Four estimates tested against bounds for Rydberg atoms with blockade on a graph of six sites and nine bonds

The bonds ⟨ij⟩ are 1–2, 1–3, 2–3, 2–4, 2–5, 2–6, 3–4, 3–5, 3–6. Each atom is 0 or 1 (excited, at energy δ), and bonded atoms are never both excited. Each allowed flip has amplitude −g. On which side of the lowest eigenvalue E₀ do the usual estimates from three moments of a state φ fall?
  (a) g = 1; δ = −1; φ is built from a configuration of lowest energy
  (b) g = 1; δ = 1; φ is built from a configuration of lowest energy
  (c) g = 2; δ = 1; φ is built from a configuration of lowest energy

Bounds are rounded outwards (lower ones down, upper ones up), while estimates and Ritz values are rounded to the nearest. Percentages come from the rounded numbers as printed.

(a) No off-diagonal element is positive, so by Perron–Frobenius some ground state is nonnegative and has every symmetry. Up to the site permutations (1 4 5 6), (1 4) and (2 3), the amplitudes (with their weights) are ψ₁ on 000000 (1), ψ₂ on 100000 (4), ψ₃ on 010000 (2), ψ₄ on 100100 (6), ψ₅ on 100110 (4), ψ₆ on 100111 (1). The weight w counts the configurations that share an amplitude. H is symmetric for the squared norm Σ wψ², and ⟨H⟩ = Σ wψ(Hψ)/Σ wψ². On the amplitudes, H acts as
  (Hψ)₁ = −4ψ₂ − 2ψ₃
  (Hψ)₂ = −ψ₁ − ψ₂ − 3ψ₄
  (Hψ)₃ = −ψ₁ − ψ₃
  (Hψ)₄ = −2ψ₂ − 2ψ₄ − 2ψ₅
  (Hψ)₅ = −3ψ₄ − 3ψ₅ − ψ₆
  (Hψ)₆ = −4ψ₅ − 4ψ₆

φ = (0, 0, 0, 0, 0, 1) has Hφ = (0, 0, 0, 0, −1, −4) and H²φ = (0, 0, 0, 2, 7, 20). Its means of H, H² and H³ are −4, 20, −108, so its energy is η = −4, with variance σ² = 4 and third central moment κ = 4. In the span of φ and Hφ, the Ritz values are η + y ± √(y² + σ²) with y = κ/(2σ²), here −7/2 ± √(1/4 + 4) ≈ −5.562, −1.438, and φ's squared overlap with the lower state is p = [1 + y/√(y² + σ²)]/2 ≈ 0.621.

For any positive ψ, the lowest level is a weighted average of the entry-by-entry ratios Hψ/ψ, as the overlap of ψ with that nonnegative ground state shows. So the least ratio is a lower bound (Barta), while ⟨H⟩ is an upper bound. ψ = (7, 10, 2, 16, 26, 42) gives Hψ = (−44, −65, −9, −104, −168, −272), with ratios of about −6.29, −6.5, −4.5, −6.5, −6.46, −6.48. The least gives E₀ ≥ −13/2 = −6.5, and ⟨H⟩ = (−308 − 2600 − 36 − 9984 − 17472 − 11424)/(49 + 400 + 8 + 1536 + 2704 + 1764) ≤ −6.4733.

Hence −6.5 ≤ E₀ ≤ −6.4733, a gap of 1.1% of the trial energy's depth below the best unsymmetrized configuration (at −4). Numerically (uncertified) E₀ ≈ −6.4744, so the lower bound has 96% of the slack.

Set against that enclosure, the estimates from φ (with the Ritz values and p unrounded) are
  Weinstein, η − σ: −6.000, above E₀
  Temple, η − σ²/(β − η) with the upper Ritz value for β: −5.562, above E₀
  Davidson, which multiplies the lower Ritz value's gain on η by 2 − p: −6.153, above E₀
  connected moments, η − σ⁴/κ: −8.000, below E₀
Temple's formula has returned the lower Ritz value, an upper bound: it needs a β that is at most the second level. Weinstein's interval η ± σ always holds some level, but here not the lowest.

(b) Now
  (Hψ)₁ = −4ψ₂ − 2ψ₃
  (Hψ)₂ = −ψ₁ + ψ₂ − 3ψ₄
  (Hψ)₃ = −ψ₁ + ψ₃
  (Hψ)₄ = −2ψ₂ + 2ψ₄ − 2ψ₅
  (Hψ)₅ = −3ψ₄ + 3ψ₅ − ψ₆
  (Hψ)₆ = −4ψ₅ + 4ψ₆

φ = (1, 0, 0, 0, 0, 0) has Hφ = (0, −1, −1, 0, 0, 0) and H²φ = (6, −1, −1, 2, 0, 0). Its means of H, H² and H³ are 0, 6, 6, so η = 0, with σ² = 6 and κ = 6. The Ritz values are 1/2 ± √(1/4 + 6) ≈ −2.000, 3.000, and p ≈ 0.600.

ψ = (50, 26, 14, 15, 9, 6) gives Hψ = (−132, −69, −36, −40, −24, −12), with ratios of about −2.64, −2.65, −2.57, −2.67, −2.67, −2. The least gives E₀ ≥ −8/3 ≥ −2.6667, and ⟨H⟩ = (−6600 − 7176 − 1008 − 3600 − 864 − 72)/(2500 + 2704 + 392 + 1350 + 324 + 36) = −9660/3653 ≤ −2.6444.

Hence −2.6667 ≤ E₀ ≤ −2.6444, a gap of 0.84% of the trial energy's depth below the best unsymmetrized configuration (at 0). Numerically E₀ ≈ −2.6449, so the lower bound has 98% of the slack.

Set against that enclosure, the estimates from φ (with the Ritz values and p unrounded) are
  Weinstein: −2.449, above E₀
  Temple: −2.000, above E₀
  Davidson: −2.800, below E₀
  connected moments: −6.000, below E₀

(c) Now
  (Hψ)₁ = −8ψ₂ − 4ψ₃
  (Hψ)₂ = −2ψ₁ + ψ₂ − 6ψ₄
  (Hψ)₃ = −2ψ₁ + ψ₃
  (Hψ)₄ = −4ψ₂ + 2ψ₄ − 4ψ₅
  (Hψ)₅ = −6ψ₄ + 3ψ₅ − 2ψ₆
  (Hψ)₆ = −8ψ₅ + 4ψ₆

φ = (1, 0, 0, 0, 0, 0) has Hφ = (0, −2, −2, 0, 0, 0) and H²φ = (24, −2, −2, 8, 0, 0). Its means of H, H² and H³ are 0, 24, 24, so η = 0, with σ² = 24 and κ = 24. The Ritz values are 1/2 ± √(1/4 + 24) ≈ −4.424, 5.424, and p ≈ 0.551.

ψ = (52, 35, 14, 26, 20, 16) gives Hψ = (−336, −225, −90, −168, −128, −96), with ratios of about −6.46, −6.43, −6.43, −6.46, −6.4, −6. The least gives E₀ ≥ −84/13 ≥ −6.4616, and ⟨H⟩ = (−17472 − 31500 − 2520 − 26208 − 10240 − 1536)/(2704 + 4900 + 392 + 4056 + 1600 + 256) ≤ −6.4334.

Hence −6.4616 ≤ E₀ ≤ −6.4334, a gap of 0.44% of the trial energy's depth below the best unsymmetrized configuration (at 0). Numerically E₀ ≈ −6.4339, so the lower bound has 98% of the slack.

Set against that enclosure, the estimates from φ (with the Ritz values and p unrounded) are
  Weinstein: −4.899, above E₀
  Temple: −4.424, above E₀
  Davidson: −6.412, above E₀
  connected moments: −24.000, below E₀